The occupation of π₉ in dibenzo-p-dioxin from density matrices under an energy cap

Dibenzo-p-dioxin, C₁₂H₈O₂, has the SMILES c1ccc2c(c1)Oc1ccccc1O2, whose order numbers its heavy atoms. It is held planar, with these (y, z) in Å and their images under y → −y and z → −z: C1 (0.70, 3.59), C3 (−1.40, 2.38), C4 (−0.70, 1.17), O7 (1.43, 0). Hydrogens lie on the outer bisectors, with C–H = 1.09 Å. Ĥ is the Coulomb Hamiltonian of 8 of its 16 valence π electrons (88 electrons in all are frozen) in 8 orbitals: π₅² π₆² π₇² π₈² of Hartree–Fock (RHF) in 6-31G, and the lowest 4 of the 6 virtual π combinations closest to the STO-3G space. Its rounded integrals define a finite-basis problem, not the continuum one. Energies are in mEh, with totals counted from E(RHF) = −608.546 Eh. The Fock levels are π₅ −357, π₆ −356, π₇ −329, π₈ −294 (14% each on O14 and O7), π₉ 194, π₁₀ 213, π₁₁ 220 and π₁₂ 242. Percentages are uncertified weights of orbitals on atoms and, below, of vectors in excitations i → a of the RHF determinant (only the largest are listed).

ψ is the lowest of 468 ¹Ag states (in D₂h), and A is the occupation of π₉, the number of electrons in that orbital. Operators are projected on these states. Enclose ⟨A⟩ in ψ by semidefinite programs over the 316 elements of the one- and two-electron density matrices, given the electron number N, the spin S and an upper bound U on the energy. Bounds are rounded outwards. Widths are taken from the printed bounds; other table entries, intermediate steps and diagnostics use unrounded values.

The one-electron matrix of A has the rounded eigenvalues 0 (×7), 1. Filling the unrounded ones from either end with 4 pairs gives A₋ = 0 ≤ A ≤ A₊ = 2. Every state has ⟨O†O⟩ ≥ 0 for O ~ aa (D), a†a† (Q) and a†a (G), and ⟨O†O + OO†⟩ ≥ 0 for aaa (T1) and a†aa (T2). For O ~ a†a that keep its spin and spatial symmetry, the eigenstate ψ also obeys 4 Brillouin equations ⟨[Ĥ, O]⟩ = 0 (B) and, being the lowest, stability, ⟨[O†, [Ĥ, O]]⟩ ≥ 0 (St). So ⟨A⟩ lies between the extremes of A over all density matrices that pass these tests and have ⟨Ĥ⟩ ≤ U; no gap is needed. With U = −69.80, from full CI, verified dual solutions give these intervals, whose widths are in units of 0.0486, the distance from RHF's 0 to the uncertified true 0.0486:
conditions | largest block | seconds | energy ≥ | ⟨A⟩ | width
D and occupations ≤ 2 | 12 | 0.26 | −1865 | [A₋, A₊] | 41
DQ | 12 | 0.45 | −923 | [A₋, 1.95] | 40
DQG | 16 | 0.82 | −74.3 | [0.021, 0.110] | 1.8
DQG + B | 16 | 0.92 | −74.3 | [0.021, 0.110] | 1.8
DQG + T1 + T2 | 128 | 17 | −69.95 | [0.042, 0.057] | 0.31
DQG + T1 + T2 + B | 128 | 17 | −69.95 | [0.042, 0.057] | 0.31

B removes under 3% of the DQG width. It cannot raise the energy bound, since the relaxed set is closed under orbital rotations. T1 and T2 take the distance from that bound to U from 4.5 to 0.15, for which a square-root law predicts a width of 0.089×√(0.15/4.5) ≈ 0.016; it is 0.015. Keeping occupations between 0 and 2, DQG + B gives [0.01, 0.17] without D, [0.01, 0.14] without Q and [A₋, 1.95] without G.

On states of this N and S, with the squares O†O sorted by O's spin, the DQG certificates read, with rounded multipliers, A − 0.021 ⪰ 0.00299(U − Ĥ) + squares, whose mean in ψ includes 39% from singlet G, 30% from triplet G and 11% from triplet D; and 0.110 − A ⪰ 0.00741(U − Ĥ) + squares, whose mean in ψ includes 47% from singlet G, 24% from triplet G and 13% from singlet D. DQG's extreme one-electron density matrices (uncertified) differ most in:
element | of A | at the minimum | in ψ | at the maximum
π₉ | 1 | 0.022 | 0.049 | 0.109
π₈ | 0 | 1.964 | 1.952 | 1.911
π₅ | 0 | 1.971 | 1.954 | 1.922
π₁₂ | 0 | 0.039 | 0.044 | 0.062
The minimum has |⟨[Ĥ, O]⟩| = 0.80 for the rotation of π₆ into π₉, and a violated doublet T2 condition, led by a†(π₁₁) a(π₁₀) a(π₇). The maximum has |⟨[Ĥ, O]⟩| = 3.3 for the rotation of π₆ into π₉, and a violated doublet T2 condition, led by a†(π₇) a(π₉) a(π₅).

Looser caps give these intervals, beside the extremes over genuine states under the same cap:
cap U | all ¹Ag states (uncertified) | DQG | DQG + B | DQG + B + St
none | – | [A₋, A₊] | [A₋, A₊] | [A₋, A₊]
0 (RHF) | [0.00, 0.38] | [A₋, 0.44] | [A₋, 0.44] | [A₋, 0.44]
−65.2 (CISD) | [0.017, 0.101] | [0.01, 0.14] | [0.01, 0.14] | [0.01, 0.14]
−69.80 (full CI) | [0.0477, 0.0495] | [0.021, 0.110] | [0.021, 0.110] | [0.021, 0.110]